Interpolating in the repulsion: masses 5/4, 1 and ∞ and charges −1, −0.9 and 1.05

In the 3D continuum (ħ = 1), three particles with masses 5/4, 1 and ∞ and charges −1, −0.9 and 1.05 have
H = 0.4p₁² + p₂²/2 + 0.9/r₁₂ − 1.05/r₁₃ − 0.945/r₂₃.
E is the bottom of the spectrum, with particle 3 fixed.

Final and intermediate bounds are rounded outwards (lower ones down, upper ones up), with their coefficients rounded in the safe direction. Gaps come from the printed bounds.

1. Bazley's bound. Without 0.9/r₁₂ the ground state is exp(−21r₁₃/16 − 0.945r₂₃), at −441/640 − 0.4465125 = −1.135575, and the next level is 0.334884375 higher. That alone gives E ≥ −1.1356. The bare ground state has ⟨r₁₂⟩ = 3/(21/8) + 3/1.89 − (3·(21/16)² + 7·(21/16)·0.945 + 3·0.945²)/(2·2.2575³) ≤ 2.012, so by Cauchy–Schwarz 0.9/r₁₂ is at least 0.9/2.012 times its projector. That lifts this one state and leaves the next level where it is.
E ≥ −1.135575 + min(0.9/2.012, 0.334884375) ≥ −0.8007. Let E(c) be the energy with c/r₁₂ as the repulsion. The same value −0.800690625 already bounds E(0.674), since 0.334884375·2.012 ≤ 0.674, so the rest of the repulsion has gone unused.

2. A coupling at which nothing binds. Below the threshold, the deeper atom's energy, E(c) would be an eigenvalue (HVZ theorem), with an eigenfunction ψ. Following Lieb, take the inner product of its equation with r₁₃ψ. The p₁² term is positive by Hardy's inequality, particle 2's atom minus E(c) is positive, and particle 1's attraction gives minus its coupling. Adding the same for r₂₃ψ, c⟨(r₁₃ + r₂₃)/r₁₂⟩ is less than the sum of the attractive couplings, and it is at least c by the triangle inequality. At c = 1.05 + 0.945 = 1.995 no eigenvalue can lie below the threshold, so E(1.995) = −441/640.

3. Chords. E(c) is an infimum of linear functions, so it lies above its chords. More is true: after the best dilation a state has √(−⟨H⟩) = (net attraction)/(2√(kinetic energy)), which is linear in c, so their supremum √(−E) is convex and lies below its chords.
On the chord from c = 0 to 1.995, E = E(0.9) gives the far end the weight 0.9/1.995 = 60/133:
E ≥ −(73/133)·1.135575 − (60/133)·(441/640) ≥ −0.9342,
E ≥ −((73/133)·√1.135575 + (60/133)·√(441/640))² ≥ −0.9205.
On the chord from c = 0.674 to 1.995, E = E(0.9) gives the far end the weight (0.9 − 0.674)/(1.995 − 0.674) = 226/1321:
E ≥ −(1095/1321)·0.800690625 − (226/1321)·(441/640) ≥ −0.7816,
E ≥ −((1095/1321)·√0.800690625 + (226/1321)·√(441/640))² ≥ −0.7810.

4. A trial state. Any state's mean energy bounds E from above. Put r₁₂ = x + y, r₁₃ = x + z, r₂₃ = y + z, with volume r₁₂r₁₃r₂₃ dx dy dz. For the weight exp(−αx − βy − γz), let Π = αβγ. In units of 1/Π³, the overlap (the integral of 1) is 2(α + β + γ)(αβ + αγ + βγ) − 4Π, and the integral of 1/r₁₂ is 2α²β² + (α + β + γ)Π. By parts, ψ = e^(−F) has ⟨p²⟩ = ⟨∇²F⟩/2. Between two exponentials with exponents a, b and a′, b′ at a particle, its p² gives (a + b)(a′ + b′) − (ab′ + a′b)(1 − cos θ), with θ the angle there, and the integral of 1 − cos θ₁ is 4α²(β + γ). Take ψ = φ + 0.8χ, with φ = exp(3r₁₂ − 8r₁₃ − 8r₂₃) and χ = exp(−9r₁₃ − r₂₃).
φ² has (α, β, γ) = (10, 10, 32), Π = 3200 and overlap 2·52·740 − 4·3200 = 64160. 1/r₁₂ gives 2·100² + 166400 = 186400, 1/r₁₃ gives 2·320² + 166400 = 371200 and 1/r₂₃ gives 2·320² + 166400 = 371200.
Then p₁² gives −3·186400 + 8·371200 = 2410400 and p₂² gives −3·186400 + 8·371200 = 2410400. The kinetic energy is 0.4·2410400 + (1/2)·2410400 = 2169360 and the net attraction is −0.9·186400 + 1.05·371200 + 0.945·371200 = 572784.
φχ has (α, β, γ) = (14, 6, 26), Π = 2184 and overlap 2·46·604 − 4·2184 = 46832. 1/r₁₂ gives 2·84² + 100464 = 114576, 1/r₁₃ gives 2·364² + 100464 = 365456 and 1/r₂₃ gives 2·156² + 100464 = 149136. The three 1 − cos θ give 25088, 5760 and 54080.
Then p₁² gives 45·46832 + 27·25088 = 2784816 and p₂² gives 5·46832 + 3·5760 = 251440. The kinetic energy is 0.4·2784816 + (1/2)·251440 = 1239646.4 and the net attraction is −0.9·114576 + 1.05·365456 + 0.945·149136 = 421543.92.
χ² has (α, β, γ) = (18, 2, 20), Π = 720 and overlap 2·40·436 − 4·720 = 32000. 1/r₁₂ gives 2·36² + 28800 = 31392, 1/r₁₃ gives 2·360² + 28800 = 288000 and 1/r₂₃ gives 2·40² + 28800 = 32000.
Then p₁² gives 9·288000 = 2592000 and p₂² gives 32000. The kinetic energy is 0.4·2592000 + (1/2)·32000 = 1052800 and the net attraction is −0.9·31392 + 1.05·288000 + 0.945·32000 = 304387.2.
Relative to φ², the other two have the weights 1.6·(400/273)³ ≈ 5.0328272 and 0.64·(40/9)³ ≈ 56.186557. The sums are about 2097827 for the norm, 67561490 for the kinetic energy and 19796810 for the attraction.
Multiplying the exponents by λ gives ⟨H⟩ ≤ 32.206λ² − 9.4368λ. At λ ≈ 0.1465, E ≤ −9.4368²/(4·32.206) ≤ −0.6912.

Result: −0.7810 ≤ E ≤ −0.6912. Relative to the threshold's magnitude, 441/640, the gaps are 64.5% (no repulsion), 15.9% (Bazley), 35.3% (chord from 0), 33.3% (its square-root form), 13.1% (chord from 0.674) and 13.0% (square-root chord from 0.674). A large basis gives −0.6923 (uncertified), 0.0887 above the lower bound and 0.0011 below the upper. The last particle's binding energy is between 0.00213 and 0.0920.

Second case. Three particles with masses 5/4, 1 and ∞ and charges −1, −1.1 and 1.05 have
H = 0.4p₁² + p₂²/2 + 1.1/r₁₂ − 1.05/r₁₃ − 1.155/r₂₃.

1. Bazley's bound. Without 1.1/r₁₂ the ground state is exp(−21r₁₃/16 − 1.155r₂₃), at −441/640 − 0.6670125 = −1.356075, and the next level is 0.500259375 higher. That alone gives E ≥ −1.3561. The bare ground state has ⟨r₁₂⟩ = 3/(21/8) + 3/2.31 − (3·(21/16)² + 7·(21/16)·1.155 + 3·1.155²)/(2·2.4675³) ≤ 1.784, so by Cauchy–Schwarz 1.1/r₁₂ is at least 1.1/1.784 times its projector.
E ≥ −1.356075 + min(1.1/1.784, 0.500259375) ≥ −0.8559. The same value −0.855815625 already bounds E(0.893), since 0.500259375·1.784 ≤ 0.893, so the rest of the repulsion has gone unused.

2. A coupling at which nothing binds. At c = 1.05 + 1.155 = 2.205 no eigenvalue can lie below the threshold, so E(2.205) = −441/640.

3. Chords.
On the chord from c = 0 to 2.205, E = E(1.1) gives the far end the weight 1.1/2.205 = 220/441:
E ≥ −(221/441)·1.356075 − (220/441)·(441/640) ≥ −1.0234,
E ≥ −((221/441)·√1.356075 + (220/441)·√(441/640))² ≥ −0.9954.
On the chord from c = 0.893 to 2.205, E = E(1.1) gives the far end the weight (1.1 − 0.893)/(2.205 − 0.893) = 207/1312:
E ≥ −(1105/1312)·0.855815625 − (207/1312)·(441/640) ≥ −0.8296,
E ≥ −((1105/1312)·√0.855815625 + (207/1312)·√(441/640))² ≥ −0.8284.

4. A trial state. Take ψ = φ + 0.9χ, with φ = exp(r₁₂ − 11r₁₃ − 4r₂₃) and χ = exp(2r₁₂ − 6r₁₃ − 11r₂₃).
φ² has (α, β, γ) = (20, 6, 30), Π = 3600 and overlap 2·56·900 − 4·3600 = 86400. 1/r₁₂ gives 2·120² + 201600 = 230400, 1/r₁₃ gives 2·600² + 201600 = 921600 and 1/r₂₃ gives 2·180² + 201600 = 266400.
Then p₁² gives −230400 + 11·921600 = 9907200 and p₂² gives −230400 + 4·266400 = 835200. The kinetic energy is 0.4·9907200 + (1/2)·835200 = 4380480 and the net attraction is −1.1·230400 + 1.05·921600 + 1.155·266400 = 1021932.
φχ has (α, β, γ) = (14, 12, 32), Π = 5376 and overlap 2·58·1000 − 4·5376 = 94496. 1/r₁₂ gives 2·168² + 311808 = 368256, 1/r₁₃ gives 2·448² + 311808 = 713216 and 1/r₂₃ gives 2·384² + 311808 = 606720. The three 1 − cos θ give 34496, 26496 and 106496.
Then p₁² gives 40·94496 + 28·34496 = 4745728 and p₂² gives 27·94496 + 19·26496 = 3054816. The kinetic energy is 0.4·4745728 + (1/2)·3054816 = 3425699.2 and the net attraction is −1.1·368256 + 1.05·713216 + 1.155·606720 = 1044556.8.
χ² has (α, β, γ) = (8, 18, 34), Π = 4896 and overlap 2·60·1028 − 4·4896 = 103776. 1/r₁₂ gives 2·144² + 293760 = 335232, 1/r₁₃ gives 2·272² + 293760 = 441728 and 1/r₂₃ gives 2·612² + 293760 = 1042848.
Then p₁² gives −2·335232 + 6·441728 = 1979904 and p₂² gives −2·335232 + 11·1042848 = 10800864. The kinetic energy is 0.4·1979904 + (1/2)·10800864 = 6192393.6 and the net attraction is −1.1·335232 + 1.05·441728 + 1.155·1042848 = 1299548.64.
Relative to φ², the other two have the weights 1.8·(75/112)³ ≈ 0.5405081 and 0.81·(25/34)³ ≈ 0.3220092. The sums are about 170893 for the norm, 8226110 for the kinetic energy and 2004990 for the attraction.
Multiplying the exponents by λ gives ⟨H⟩ ≤ 48.137λ² − 11.732λ. At λ ≈ 0.1219, E ≤ −11.732²/(4·48.137) ≤ −0.7148.

Result: −0.8284 ≤ E ≤ −0.7148. Relative to the threshold's magnitude, 441/640, the gaps are 93.1% (no repulsion), 20.5% (Bazley), 44.8% (chord from 0), 40.7% (its square-root form), 16.7% (chord from 0.893) and 16.5% (square-root chord from 0.893). A large basis gives −0.7200 (uncertified). The last particle's binding energy is between 0.0257 and 0.1394.